A moment hierarchy for spins 3/2 on a polyhedron of 16 triangles and 6 quadrilaterals

All 16 sites have spin s = 3/2. H = Σ J Sᵢ·Sⱼ over 36 bonds:
J = 1 on the path 1–2–…–16, 1–3, 1–4, 2–4, 2–7, 2–10, 3–12, 3–13, 4–15, 5–7, 5–8, 5–15, 6–8, 7–10, 8–14, 9–11, 9–12, 9–14, 10–12, 13–15, 13–16, 14–16
It has 4.3×10⁹ states and 24 site symmetries. Enclose its ground-state energy E₀.

Bounds are rounded outwards (lower ones down, upper ones up). Gaps and percentages come from the printed bounds.

Luttinger–Tisza. As a matrix, J + diag(μ) ⪰ 0 for μ = 1 on {1,6,11,16} and 2 on {2,3,4,5,7,8,9,10,12,13,14,15}. Then H + ½Σ μSᵢ² is a sum of squares, and E₀ ≥ −½Σ μ s(s+1) = −½(4×1×3.75 + 12×2×3.75) ≥ −52.500. With s² instead, unentangled states have ⟨H⟩ ≥ −31.500.

Or split H into solvable pieces and their symmetry images, and add up the minima. S(A) sums the spins on the sites A:
  0.5 S(1,2,3,4)² ≥ 0; likewise S(5,6,7,8)², S(9,10,11,12)² and S(13,14,15,16)²
  0.5 S(2,7,10)² ≥ 0.5×(1/2)×(3/2) = 0.375; likewise S(3,12,13)², S(4,5,15)² and S(8,9,14)²
Subtract the squares' s(s+1) terms, 14×3.75 = 52.5. So E₀ ≥ 4×0.375 − 52.5 = −51. Luttinger–Tisza's optimum would make 0.5 S(2,7,10)² ≈ 0.00, below its minimum.

From above, couple spins of sizes a and b to c (a ⊗ b → c), step by step. In a coupled state Sᵢ acts as gᵢS(A) (projection theorem), with g = 1 at first. Joining A to B adds the energy K times the product S(A)·S(B), where K = Σ J gᵢgⱼ over the bonds between them:
  Align S(3,15) to 3: g = 1/2.
  Align S(4,13) to 3: g = 1/2.
  Align S(7,9) to 3: g = 1/2.
  Align S(8,10) to 3: g = 1/2.
  S₁₁ with S₁₂, 3/2 ⊗ 3/2 → 0: product (0 − 3.75 − 3.75)/2 = −3.75, K = 1, energy −3.75.
  S₁₄ with S₁₆, 3/2 ⊗ 3/2 → 0: product (0 − 3.75 − 3.75)/2 = −3.75, K = 1, energy −3.75.
  S₁ with S₂, 3/2 ⊗ 3/2 → 0: product (0 − 3.75 − 3.75)/2 = −3.75, K = 1, energy −3.75.
  S(3,15) with S(4,13), 3 ⊗ 3 → 0: product (0 − 12 − 12)/2 = −12, K = 4×1×(1/2)×(1/2) = 1, energy −12.
  S₅ with S₆, 3/2 ⊗ 3/2 → 0: product (0 − 3.75 − 3.75)/2 = −3.75, K = 1, energy −3.75.
  S(7,9) with S(8,10), 3 ⊗ 3 → 0: product (0 − 12 − 12)/2 = −12, K = 4×1×(1/2)×(1/2) = 1, energy −12.
So E₀ ≤ −4×3.75 − 2×12 = −39, with S = 0.

Matrix-product states of spin 0 keeping 10, 30, 100 and 300 multiplets (32 s) certify E₀ ≤ −40.879, −41.895, −42.372 and −42.546. From below, minimize ⟨H⟩ over moments that obey ⟨O†O⟩ ≥ 0 for O in a growing span of operators, and two commutator conditions that any ground state meets. Quadratics are Sᵢ·Sⱼ, Sᵢ×Sⱼ and the symmetric traceless tensors SᵢᵃSⱼᵇ (also with i = j). Gaps are relative to the best trial energy, −42.546:
  the identity and the 16 spins, which is Luttinger–Tisza with the best μ (9 moments, <0.1 s): E₀ ≥ −52.500, gap 23%
  + quadratics on the 36 bonds (126 moments, 0.1 s): E₀ ≥ −45.654, gap 7.3%
  + quadratics on 96 pairs within distance 2 (335 moments, 0.5 s): E₀ ≥ −45.491, gap 6.9%
  + quadratics on all 120 pairs (357 moments, 0.7 s): E₀ ≥ −45.462, gap 6.9%
  + ⟨[H, Sᵢ·Sⱼ×Sₖ]⟩ = 0 (357 moments, 0.7 s): E₀ ≥ −45.443, gap 6.8%
  + ⟨[O†, [H, O]]⟩ ≥ 0 (357 moments, 2 s): E₀ ≥ −44.894, gap 5.5%
  + Sᵢ(Sⱼ·Sₖ) and Sᵢ·Sⱼ×Sₖ on connected sites (2642 moments, 17 s): E₀ ≥ −43.963, gap 3.3%
So −2.7477 ≤ E₀/16 ≤ −2.6591. Entanglement gains at least −31.5 + 42.546 = 11.046, and the enclosure's width, 1.417, is 13% of that.

The quadratics gain 7.038 in reaching −45.462. That bound falls to −46.055 (8% of the gain lost) without Sᵢ·Sⱼ, falls to −51.858 (91% of the gain lost) without Sᵢ×Sⱼ and falls to −45.488 (under 1% of the gain lost) without the tensors.

Uncertified mean ⟨Sᵢ·Sⱼ⟩ in the last relaxation (trial state in brackets), for 102 of the 120 pairs:
  distance 1: −1.26 (−1.17) on 12 pairs like 1–2, −0.89 (−0.94) on 12 pairs like 2–3, −1.51 (−1.43) on 12 pairs like 2–7
  distance 2: 0.46 (0.37) on 24 pairs like 1–5, 0.45 (0.45) on 12 pairs like 2–5, 0.25 (0.27) on 24 pairs like 2–8
  distance 3: −0.90 (−0.81) on 6 pairs like 1–6
The pieces' gap of 20% arises as the trial state's unrounded correlations give 0.5 S(1,2,3,4)² ≈ 1.2 against 0 and 0.5 S(2,7,10)² ≈ 1.33 against 0.375.

With ⟨H⟩ at most the trial energy, quadratics and commutators certify that in any ground state ⟨Sᵢ·Sⱼ⟩, averaged over the 12 pairs like 2–3, is in [−1.44, −0.07], out of [−3.75, 2.25]. Likewise S(S+1) ≤ 18.4, so the total spin is at most 3.